Ground-state bootstrap of two coupled Kerr oscillators

Bosonic modes a and b have, with no cut-off on the number of quanta,
  H = a†²a² + a†a + 2b†²b² + b†b + (a†b + b†a) − 0.25(a†b† + ab).
Bound its lowest eigenvalue E₀ on both sides.

Bounds, including derived ones, are rounded outwards (lower ones down, upper ones up). Widths and growth factors come from the printed numbers, and keep two significant digits.

Means are taken in a ground state, averaged over (a, b) → (−a, −b) and complex conjugation, so they are real. The equations of motion are
  [a, H] = 2a†a² + a − 0.25b† + b
  [b, H] = 4b†b² − 0.25a† + a + b
Stationarity, ⟨[O, H]⟩ = 0, gives
  O = a²: 4⟨a†a³⟩ + 4⟨a²⟩ + 2⟨ab⟩ − 0.5⟨b†a⟩ = 0
  O = a†b: −2⟨a†b†a²⟩ + 4⟨b†²ab⟩ − 0.25⟨a²⟩ + ⟨a†a⟩ + 0.25⟨b²⟩ − ⟨b†b⟩ = 0
  O = ab: 2⟨a†a²b⟩ + 4⟨b†ab²⟩ + ⟨a²⟩ − 0.25⟨a†a⟩ + 2⟨ab⟩ + ⟨b²⟩ − 0.25⟨b†b⟩ − 0.25 = 0
  O = b²: 8⟨b†b³⟩ + 2⟨ab⟩ − 0.5⟨b†a⟩ + 6⟨b²⟩ = 0
No operator lowers the ground energy, so ⟨O†[H, O]⟩ ≥ 0:
  O = a: −2⟨a†²a²⟩ − ⟨a†a⟩ + 0.25⟨ab⟩ − ⟨b†a⟩ ≥ 0
  O = a†: 2⟨a†²a²⟩ + 5⟨a†a⟩ − 0.25⟨ab⟩ + ⟨b†a⟩ + 1 ≥ 0
  O = b: −4⟨b†²b²⟩ + 0.25⟨ab⟩ − ⟨b†a⟩ − ⟨b†b⟩ ≥ 0
  O = b†: 4⟨b†²b²⟩ − 0.25⟨ab⟩ + ⟨b†a⟩ + 9⟨b†b⟩ + 1 ≥ 0
  O = a†a: 0.25⟨ab⟩ − ⟨b†a⟩ ≥ 0
  O = a†b: 2⟨a†²b†a²b⟩ − 4⟨a†b†²ab²⟩ + 0.25⟨a†a²b⟩ − ⟨a†b†a²⟩ + 4⟨a†b†ab⟩ − 0.25⟨b†ab²⟩ + ⟨b†²ab⟩ − 4⟨b†²b²⟩ + 0.5⟨ab⟩ − ⟨b†a⟩ ≥ 0

By themselves, squares O†O with O above degree 2 add nothing, since their leading terms can't cancel. They count in the rows that impose both ⟨O†O⟩ ≥ 0 and ⟨O†[H, O]⟩ ≥ 0. The table has the least and greatest ⟨H⟩ that the constraints allow, for all O up to a degree, from exactly checked semidefinite duals. The width between them is relative to 0.0313, the best upper bound's gain over the best coherent state, whose energy is about −0.0212.

constraints | free moments | lower | upper | width | seconds
squares only | 25 | −0.0545 | none | — | 0.04
both, degree 2 | 35 | −0.0545 | −0.0304 | 0.77 | 0.1
both, degree 3 | 76 | −0.0524533042 | −0.0510 | 0.046 | 0.9
both, degree 4 | 138 | −0.0524532997 | −0.0524532996 | 3.2×10⁻⁹ | 11

A trial state with 30 oscillator states a mode gives E₀ ≤ −0.0524532996. With constraints left out at degree 3, each bound's distance from the opposite end of the best interval, [−0.0524532997, −0.0524532996], grows by the factor in brackets:

restriction | lower | upper
O above degree 2 only annihilates | −0.05323 (×1.7×10⁵) | −0.0453 (×4.9)
O above degree 2 has at most one creation operator | −0.052453325 (×5.5) | −0.0477 (×3.3)
no O above degree 2 mixes modes | −0.0524573 (×870) | −0.0408 (×8.0)
⟨O†[H, O]⟩ ≥ 0 only to degree 2, stationarity kept | −0.0524533045 (×1.1) | −0.0481 (×3.0)
⟨O†O⟩ only to degree 2 | −0.05344 (×2.1×10⁵) | −0.0470 (×3.8)

With ⟨H⟩ at most the trial state's energy, the constraints bound other means, beside uncertified values.

mean of | certified at degree 3 | an optimum with squares only
a†a | [0.05267, 0.05268] | 0.40
b†b | [0.04683, 0.04685] | 0.40
a†²a² | [0.01095, 0.01096] | 0.013
a†² + a² | [−0.20719, −0.20718] | −0.22
a†b + b†a | [−0.07010, −0.07008] | −0.77
a†b† + ab | [0.41126, 0.41127] | 0.44
a†b†ab | [0.04262, 0.04263] | 0.095

The best coherent state, rounded to a = −0.3i and b = 0.3i, gives E₀ ≤ −0.0207. On the Fock states |0, 0⟩, |0, 2⟩, |1, 1⟩, |2, 0⟩, |2, 2⟩,
  H = [0, 0, −0.25, 0, 0; 0, 6, √2, 0, 0; −0.25, √2, 2, √2, −0.5; 0, 0, √2, 4, 0; 0, 0, −0.5, 0, 10],
and the vector (1, −0.05, 0.21, −0.07, 0.01) gives E₀ ≤ −0.05189. The ratio ⟨a†²a²⟩/⟨a†a⟩² is in [3.9456, 3.9508], so the quanta are bunched. The variance of a + a† is in [0.8981, 0.8982], below the vacuum's 1. The covariance of a†a and b†b is positive, in [0.04015, 0.04017].